Weighted clusters for the spin-1/2 ring-exchange model on the kagome lattice with fully connected hexagons, J = (1, 1, 1), K = 1

Spins 1/2 sit on the infinite kagome lattice with fully connected hexagons. Its 2D cell has three sites (A1 to A3), and A2(0,−1) is A2 shifted by (0,−1) cells. Each cell's 15 bonds form three symmetry classes:
class 1, J₁ = 1: A1–A2, A1–A2(0,−1), A1–A3, A1–A3(1,−1), A2–A3, A2–A3(1,0) (making a connected net)
class 2, J₂ = 1: A1–A2(−1,0), A1–A2(1,−1), A1–A3(1,0), A1–A3(0,−1), A2–A3(0,1), A2–A3(1,−1) (second neighbours, making separate nets)
class 3, J₃ = 1: A1–A1(1,0), A2–A2(1,−1), A3–A3(0,1) (diameters of the hexagons, making chains)
H = Σ J Sᵢ·Sⱼ + K Σ R counts each bond once, with K = 1 and ħ = 1. Each cell has a term R on the rings A1–A2(0,−1)–A1(1,−1)–A2(1,−1), A1–A3–A1(0,1)–A3(1,0) and A2–A3(0,1)–A2(0,1)–A3(1,0). It is the cyclic permutation of the four spins plus its inverse. Bound the ground-state energy per site, e.

Bounds are rounded outwards (lower ones down, upper ones up). Gaps and percentages come from the printed numbers.

Let c₁, c₂, c₃ be the means of ⟨S·S⟩ over each class and r that of ⟨R⟩ over the rings. Then e = 2c₁ + 2c₂ + c₃ + r. One bond has S·S = −3/4, 1/4 at total spin 0, 1, with levels −0.75, 0.25. R lies between −2 and 2. Term by term, e ≥ −5 × 0.75 − 2 = −5.7500.

Any state bounds e from above. These repeat a unit along the given cell vectors, perhaps with commuting or disjoint gates on top, so that interval arithmetic can evaluate them on the infinite lattice.
optimized unit | repeated by | e ≤
nine unentangled spins | (1,1) (1,−2) | −0.5 + 10⁻⁶
one 15-site cluster | (2,−3) (1,1) | −0.8648
one 15-site cluster joined by three 4-site and one 3-site gate | (2,−3) (1,1) | −0.8872

For Anderson's cluster bound, spread one cell's total couplings, 6 for c₁, 6 for c₂, 3 for c₃ and 3 for r, over the matching terms in a cluster, to make an operator W. Averaged over its symmetry copies, ⟨W⟩ = 3e in the ground state, so e ≥ λ/3 for its lowest eigenvalue λ. The weights can be tuned, and other terms added with weights that cancel over equivalent places, since neither changes that average. These are five of 38 clusters tried with tuned weights, each the best trade-off of bound and simplicity in its size range, except IV, picked as a weaker contrast:
I, a 5-site simplex with three of its 22 neighbours: A1, A3, A1(−1,0), A2(−1,0), A3(0,−1), A2(0,−1), A3(−1,0), A1(−1,1)
II, a 5-site simplex with five of its 22 neighbours: A1, A3, A1(−1,0), A2(−1,0), A3(0,−1), A2(0,−1), A3(−1,0), A1(−1,1), A2, A2(−1,−1)
III, a 6-site simplex with six of its 24 neighbours: A1, A3, A1(−1,0), A2(−1,0), A2(0,−1), A3(0,−1), A2, A1(0,−1), A3(−1,0), A1(−1,1), A2(−1,−1), A3(1,−1)
IV, A1 with eight of its ten neighbours and four further sites: A1, A2, A3, A2(0,−1), A3(1,−1), A2(−1,0), A3(1,0), A3(0,−1), A2(1,−1), A1(0,1), A1(0,−1), A1(1,−1), A1(−1,1)
V, a tetrahedron with nine of its 19 neighbours and one further site: A1, A3, A1(−1,0), A2(−1,0), A1(−1,1), A2(0,−1), A3(0,−1), A1(0,−1), A2, A3(−1,0), A2(−1,−1), A3(1,−1), A3(0,1), A2(−2,1)

The table has certified lower bounds on e, with the number of free weights in brackets. The gap is from a row's best bound to the best trial state's energy, relative to 1.1372, that state's depth below the infinite-temperature energy 0.25.
cluster | sites | bonds by class | equal weights | tuned weights | added pair terms | added four-site terms | gap | seconds
I | 8 | 10+7+3 | −2.7471 | −2.4391 (9) | −2.4273 (11) | −2.1305 (61) | 109% | 0.4
II | 10 | 14+9+3 | −2.1616 | −1.8784 (13) | −1.8664 (19) | not run | 86% | 0.4
III | 12 | 18+12+3 | −1.8857 | −1.6400 (2) | none free | −1.6347 (5) | 66% | 0.7
IV | 13 | 18+12+6 | −1.9444 | −1.6969 (9) | −1.6866 (15) | not run | 70% | 1
V | 14 | 18+16+5 | −1.8355 | −1.6324 (20) | −1.6290 (40) | not run | 65% | 4
On V, tuned weights close 21% of the gap from −1.8355 and added pair terms 0.36%. The 12 sites of III beat the 13 of IV by 0.0519.

Number the sites of III from 1 to 12. Each row's terms share its weight evenly.
for | terms | equal weight | mean in a ground state of that W | tuned weight
c₁ | 1–2, 1–5, 2–4, 3–4, 3–6, 5–6 | 2 | −0.039 | 5.97
c₁ | 1–7, 1–12, 2–7, 2–10, 3–9, 3–11, 4–9, 4–10, 5–8, 5–12, 6–8, 6–11 | 4 | −0.099 | 0.03
c₂ | 1–4, 1–6, 2–3, 2–5, 3–5, 4–6 | 3 | −0.002 | 5.54
c₂ | 7–10, 7–12, 8–11, 8–12, 9–10, 9–11 | 3 | −0.316 | 0.46
c₃ | 1–3, 2–6, 4–5 | 3 | −0.515 | 3
r | 3–9–10–2, 3–11–8–5, 5–2–7–12, 8–6–1–12, 10–4–1–7, 11–9–4–6 | 3 | −0.896 | 3
Equal weights let c₂ be −0.316 on 7–10 but −0.002 on the equivalent 1–4. Tuning gives these two terms the weights 0.077 and 0.92, and both means become −0.173 in a mixture of the tuned W's lowest states. For total Sᶻ = 0, 1, 2, 3, 4, W's lowest levels are −4.9200, −4.9200, −4.7062, −3.3279, −0.3705, and no other sector goes below the least of them. With these rounded weights, interval Cholesky factorization proves W ≥ −4.9201, so e ≥ −1.6401. The table's −1.6400 comes from a separate certificate, with the weights tuned to seven decimals.

The best lower bound is the table's entry for V with added pair terms, whose certificate isn't printed. So −1.6290 ≤ e ≤ −0.8872, which is 0.3872 to 1.1290 below the unentangled state's −0.5.
uncertified mean | optimum of cluster V | best trial state | difference × coefficient in e
c₁ | −0.0969 | −0.1058 | −0.0178
c₂ | −0.1614 | −0.1028 | 0.1172
c₃ | −0.0720 | −0.0115 | 0.0605
r | −1.0404 | −0.4584 | 0.5820
The last column adds up to 0.7419, which differs from cluster V's gap of 0.7418 owing to rounding.

Retuning cluster III, without added terms, at other values of K gives these bounds, beside its uncertified means:
K | e ≥ | c₁ | c₂ | c₃ | r
0.25 | −0.9357 | −0.03 | −0.22 | −0.23 | −0.82
0.5 | −1.1538 | −0.06 | −0.19 | −0.20 | −0.92
0.75 | −1.3901 | −0.08 | −0.17 | −0.17 | −0.97
1.25 | −1.9024 | −0.07 | −0.17 | −0.07 | −1.07
1.5 | −2.1799 | −0.09 | −0.17 | 0.03 | −1.13
2 | −2.7656 | −0.09 | −0.16 | 0.17 | −1.22
Used as a trial state at another K, the original ground state has energy e + (r)(K − 1), which can't be below that row's bound. Since e ≤ −0.8872, K = 2 gives r ≥ (−2.7656 + 0.8872)/1 ≥ −1.879 and K = 0.25 gives r ≤ (−0.9357 + 0.8872)/(−0.75) ≤ 0.065.